An electron and two charges in a hard spheroid

Let r₁ and r₂ be the distances from z = −1.5 and z = 1.5 on the axis. An electron is kept to r₁ + r₂ < 4.5, with ψ = 0 on the boundary and H = −½∇² + 1/r₁ − 1/r₂, in effective atomic units. Enclose E, the lowest level with L_z = 2, in the 3D continuum.

Bounds are rounded outwards (lower ones down, upper ones up), as are the least and greatest ratios before they are added. Gaps come from the printed numbers.

Removing the wall and the repulsion gives E ≥ −1/18.

With ξ, η = (r₁ ± r₂)/3 and ψ = (x + iy)² f(ξ)g(η), 2r₁r₂(H − ε)ψ/ψ = α(ξ) + β(η), where
  αf = (1 − ξ²)f″ − 6ξf′ − 4.5εξ²f,
  βg = (η² − 1)g″ + 6ηg′ + (4.5εη² − 6η)g.
For positive f and g that vanish at the wall, min α + min β ≥ 0 proves E ≥ ε, and max α + max β ≤ 0 proves E ≤ ε, since (H − ε)ψ/ψ then has one sign (Barta). Put ξ = 1 + ½t in f and η = 1 − 2t in g, with derivatives in t from now on. When a quotient's numerator and denominator are expanded in t^j(1 − t)^(n − j), it is a weighted mean of the ratios of their coefficients.

At ε = 5:
  αf = −(4t + t²)f″ − (12 + 6t)f′ − (22.5 + 22.5t + 5.625t²)f, and a finite α needs f″(1) = −(18/5)f′(1),
  f = (1 − t)(18 − 17t + 4t²) = 18 − 35t + 21t² − 4t³,
  α = (15 − 64.5t + 95.25t² + 5.625t³ − 22.5t⁴)/(18 − 17t + 4t²),
  with ratios 15/18 ≈ 0.833, −4.5/55 ≈ −0.082, −8.25/61 ≈ −0.135, 62.625/29 ≈ 2.159, 28.875/5 ≈ 5.775.
  βg = −(t − t²)g″ − (3 − 6t)g′ + (16.5 − 78t + 90t²)g,
  g = 3 + 15t − 3t² − 32t³ + t⁴ + 19t⁵ + 6t⁶ − 8t⁷,
  β = (4.5 + 127.5t − 511.5t² + 264t³ + 1613.5t⁴ − 1982.5t⁵ − 393t⁶ + 438t⁷ + 1164t⁸ − 720t⁹)/(3 + 15t − 3t² − 32t³ + t⁴ + 19t⁵ + 6t⁶ − 8t⁷),
  with ratios 4.5/3 ≈ 1.500, 168/42 ≈ 4.000, 670.5/225 ≈ 2.980, 631.5/619 ≈ 1.020, 163/964 ≈ 0.169, 1634.5/867 ≈ 1.885, 2707.5/439 ≈ 6.167, 449.5/119 ≈ 3.777, 62.5/17 ≈ 3.676, 4.5/1 ≈ 4.500.
Since −0.14 + 0.16 > 0, E ≥ 5.

At ε = 5.9:
  αf = −(4t + t²)f″ − (12 + 6t)f′ − (26.55 + 26.55t + 6.6375t²)f,
  f = (1 − t)(34 − 25t − 6t² + 9t³ − 2t⁴) = 34 − 59t + 19t² + 15t³ − 11t⁴ + 2t⁵,
  α = (−194.7 + 215.05t − 114.625t² + 70.2875t³ − 46.025t⁴ − 6.6375t⁵ + 13.275t⁶)/(34 − 25t − 6t² + 9t³ − 2t⁴),
  with ratios −194.7/34 ≈ −5.726, −953.15/179 ≈ −5.325, −1959.875/379 ≈ −5.171, −2131.7125/415 ≈ −5.137, −1292.9125/249 ≈ −5.192, −439.275/78 ≈ −5.632, −63.375/10 ≈ −6.338.
  βg = −(t − t²)g″ − (3 − 6t)g′ + (20.55 − 94.2t + 106.2t²)g,
  g = 3 + 19t + 21t² − 56t³ − 142t⁴ + 312t⁵ − 197t⁶ + 41t⁷,
  β = (4.65 + 53.85t + 94.35t² + 952.8t³ − 11444.7t⁴ + 38896.8t⁵ − 64104.15t⁶ + 55978.35t⁷ − 24783.6t⁸ + 4354.2t⁹)/(3 + 19t + 21t² − 56t³ − 142t⁴ + 312t⁵ − 197t⁶ + 41t⁷),
  with ratios 4.65/3 ≈ 1.550, 95.7/46 ≈ 2.080, 692.55/281 ≈ 2.465, 3511.65/875 ≈ 4.013, −145.05/1405 ≈ −0.103, 3622.95/1205 ≈ 3.007, 2800.5/562 ≈ 4.983, 548.25/143 ≈ 3.834, 74.25/19 ≈ 3.908, 2.55/1 ≈ 2.550.
Since −5.13 + 4.99 < 0, E ≤ 5.9.

Polynomials fitted to flatten α and β do better, and are checked exactly. Numerical solutions guide the fits and each ε. The ranges are taken at ε ≈ E, and gaps are relative to the rise 5.52 above the free level for charge 1.
degree | range of α | range of β | lower | upper | relative gap | seconds
2 | 30 | 14 | 3.3 | 11.4 | 1.5 | 0.2
3 | 1.9 | 6.6 | 4.9 | 7.6 | 0.49 | 0.3
4 | 0.79 | 3.4 | 5.17 | 5.93 | 0.14 | 0.2
6 | 0.0059 | 0.43 | 5.432 | 5.511 | 0.014 | 0.2
8 | 2.7e-5 | 0.030 | 5.4622 | 5.4673 | 9.2e-4 | 0.2
11 | 2.3e-9 | 1.5e-4 | 5.464626 | 5.464651 | 4.5e-6 | 0.2
15 | 9.5e-14 | 7.3e-8 | 5.464638389 | 5.464638402 | 2.4e-9 | 0.2
α and β approach the separation constants −2.406 and 2.406 (uncertified).

Scaling the wall and both foci together:
focus's z | lower | upper
1.05 | 11.202988 | 11.202989
1.35 | 6.757895 | 6.757896
1.5 | 5.464638 | 5.464639
2.1 | 2.764140 | 2.764141